Weighted clusters for the spin-1 Heisenberg model in a field on a six-coordinated hexagonal net, J = (1, 1, 1), h = 1.5

Spins 1 sit on an infinite six-coordinated hexagonal net. Its 3D cell has six sites (A1 to A6), and A5(1,1,0) is A5 shifted by (1,1,0) cells. Each cell's 18 bonds form three symmetry classes:
class 1, J₁ = 1: A1–A4, A1–A6, A2–A3, A2–A5, A3–A5, A4–A6 (making triangles)
class 2, J₂ = 1: A1–A5(1,1,0), A1–A5(1,1,−1), A2–A4(0,1,0), A2–A4(0,1,1), A3–A6(−2,0,0), A3–A6(−2,0,1) (making chains)
class 3, J₃ = 1: A1–A2, A1–A3(2,1,−1), A2–A6(−1,1,1), A3–A4(−1,1,0), A4–A5(0,0,−1), A5–A6(−2,−1,0) (making chains)
H = Σ J Sᵢ·Sⱼ − h Σ Sᶻᵢ counts each bond once, with h = 1.5 and ħ = 1. Bound the ground-state energy per site, e.

Bounds are rounded outwards (lower ones down, upper ones up), and a tiny safety margin can shift even round values. Unless stated otherwise, gaps and percentages come from the printed numbers.

Let c₁, c₂, c₃ be the means of ⟨S·S⟩ over each class and m that of ⟨Sᶻ⟩ over the sites. Then e = c₁ + c₂ + c₃ − 1.5 m. Let each bond take the field 0.25 |J| from each end. One bond has S·S = −2, −1, 1 at total spin 0, 1, 2, and its lowest levels there are −2, −1.25, 0.5. Term by term, e ≥ −3 × 2 = −6.0000.

Any state bounds e from above. These repeat a unit along the given cell vectors, perhaps with commuting or disjoint gates on top, so that interval arithmetic can evaluate them on the infinite lattice.
optimized unit | repeated by | e ≤
24 unentangled spins | (2,0,0) (0,2,0) (0,0,1) | −2.0902
24 spins with 72 commuting gates exp(−iθSᶻSᶻ), one a bond, in local axes | (2,0,0) (0,2,0) (0,0,1) | −2.3364
two 9-site and one 6-site cluster | (2,0,0) (0,2,0) (0,0,1) | −2.1851
two 9-site and one 6-site cluster joined by eight 3-site gates | (2,0,0) (0,2,0) (0,0,1) | −2.2499

For Anderson's cluster bound, spread one cell's total couplings, 6 for c₁, 6 for c₂, 6 for c₃ and −9 for m, over the matching terms in a cluster, to make an operator W. Averaged over its symmetry copies, ⟨W⟩ = 6e in the ground state, so e ≥ λ/6 for its lowest eigenvalue λ. The weights can be tuned, and other terms added with weights that cancel over equivalent places, since neither changes that average. These are four of 28 clusters tried with tuned weights, each the best trade-off of bound and simplicity in its size range, except III, picked as a weaker contrast:
I, A1 with two of its six neighbours and three further sites: A1, A2, A3(2,1,−1), A4(0,1,0), A6(0,1,0), A1(0,1,0)
II, A1 with its six neighbours: A1, A4, A6, A5(1,1,0), A5(1,1,−1), A2, A3(2,1,−1)
III, a class-1 bond with five of its nine neighbours: A1, A4, A6, A2(0,−1,0), A5(1,1,−1), A3(1,−1,0), A3(2,1,−1)
IV, A1 with its six neighbours and two further sites: A1, A4, A6, A5(1,1,0), A5(1,1,−1), A2, A3(2,1,−1), A4(0,1,0), A6(0,1,0)

The table has certified lower bounds on e, with the number of free weights in brackets. The gap is from a row's best bound to the best trial state's energy, relative to that energy's magnitude, 2.3364.
cluster | sites | bonds by class | equal weights | tuned weights | added one- and two-site terms | added three-site terms | gap | seconds
I | 6 | 3+2+2 | −3.5819 | −3.4073 (4) | −3.3901 (14) | −3.3672 (18) | 44% | 0.8
II | 7 | 3+2+2 | −3.9999 | −3.1760 (4) | −3.1408 (14) | −3.1389 (18) | 34% | 1
III | 7 | 3+2+2 | −4.0808 | −3.4941 (4) | −3.4893 (14) | −3.4889 (18) | 49% | 1
IV | 9 | 4+4+2 | −3.6457 | −3.1003 (7) | −2.8816 (39) | not run | 23% | 21
On IV, tuned weights close 42% of the gap from −3.6457 and added one- and two-site terms 17%. The 6 sites of I beat the 7 of III by 0.1217.

Number the sites of IV from 1 to 9. Each row's terms share its weight evenly.
for | terms | equal weight | mean in a ground state of that W | tuned weight
c₁ | 1–2, 1–3 | 3 | −0.537 | 4.33
c₁ | 2–3 | 1.5 | −1.000 | 1.11
c₁ | 8–9 | 1.5 | −1.882 | 0.56
c₂ | 1–4, 1–5 | 3 | −1.073 | 4.14
c₂ | 6–8, 7–9 | 3 | −0.336 | 1.86
c₃ | 1–6, 1–7 | 6 | −1.286 | 6
m | 1 | −1 | −0.774 | −3.88
m | 2, 3 | −2 | 0.489 | −1.08
m | 4, 5 | −2 | 0.977 | −1
m | 6, 7 | −2 | 0.873 | −2.18
m | 8, 9 | −2 | 0.048 | −0.86
Equal weights let m be −0.774 on site 1 but 0.977 on the equivalent site 4. Tuning gives these two terms the weights −3.9 and −0.50, and both means become 0.114 in a mixture of the tuned W's lowest states. For total Sᶻ = 1, 2, 3, 4, 5, W's lowest levels are −18.6017, −18.5711, −18.6105, −18.5987, −18.2618, and no other sector goes below the least of them. With these rounded weights, interval Cholesky factorization proves W ≥ −18.6106, so e ≥ −3.1018. The table's −3.1003 comes from a separate certificate, with the weights tuned to seven decimals.

That optimum still tells apart operators that the lattice makes equivalent. Added terms equalize the sets (a), (b) and (c) in turn, each the best of up to four tried, using three of the 32 further free weights.
set | added terms | mean just before its turn | weight
(a) | SˣSˣ + SʸSʸ on 2–4, 3–5 | 0.527 | 1.4
(a) | SˣSˣ + SʸSʸ on 6–9, 7–8 | −0.306 | −1.4
(b) | Sᶻ₂Sᶻ₄, Sᶻ₃Sᶻ₅ | 0.435 | 1.52
(b) | Sᶻ₆Sᶻ₉, Sᶻ₇Sᶻ₈ | −0.326 | −1.52
(c) | SˣSˣ + SʸSʸ on 1–8, 1–9 | 0.155 | −0.6
(c) | SˣSˣ + SʸSʸ on 4–6, 5–7 | 0.679 | 0.6
The eleven earlier weights are now 5.08, 0.97, −0.05, 4.83, 1.17, 6, −4.38, −1.31, −1.35, −1.81, −0.15. With this rounding, W ≥ −17.5959, so e ≥ −2.9327, a gain of 0.1691. With unrounded weights, the three steps bring 22%, 68% and 10% of the gain. The table's −2.8816 comes from a separate certificate, with all 39 free weights tuned to seven decimals.

The best lower bound is the table's entry for IV with added one- and two-site terms, whose certificate isn't printed. So −2.8816 ≤ e ≤ −2.3364, which is 0.2462 to 0.7914 below the unentangled state's −2.0902.
uncertified mean | optimum of cluster IV | best trial state | difference × coefficient in e
c₁ | −0.6264 | −0.5281 | 0.0983
c₂ | −1.0356 | −1.0995 | −0.0639
c₃ | −1.0425 | −0.5361 | 0.5064
m | 0.1180 | 0.1152 | 0.0042
The last column adds up to 0.5450, which differs from cluster IV's gap of 0.5452 owing to rounding.

Retuning cluster II, without added terms, at other values of h gives these bounds, beside its uncertified means:
h | e ≥ | c₁ | c₂ | c₃ | m
0 | −3.0813 | −0.66 | −1.21 | −1.21 | 0.00
0.5 | −3.0931 | −0.66 | −1.21 | −1.21 | 0.04
1 | −3.1253 | −0.66 | −1.19 | −1.19 | 0.08
2 | −3.2466 | −0.62 | −1.15 | −1.15 | 0.16
2.5 | −3.3385 | −0.60 | −1.12 | −1.12 | 0.20
3.5 | −3.5776 | −0.53 | −1.03 | −1.03 | 0.28
Used as a trial state at another h, the original ground state has energy e + (−m)(h − 1.5), which can't be below that row's bound. Since e ≤ −2.3364, h = 3.5 gives m ≤ (−3.5776 + 2.3364)/(−2) ≤ 0.621 and h = 0 gives m ≥ (−3.0813 + 2.3364)/1.5 ≥ −0.497.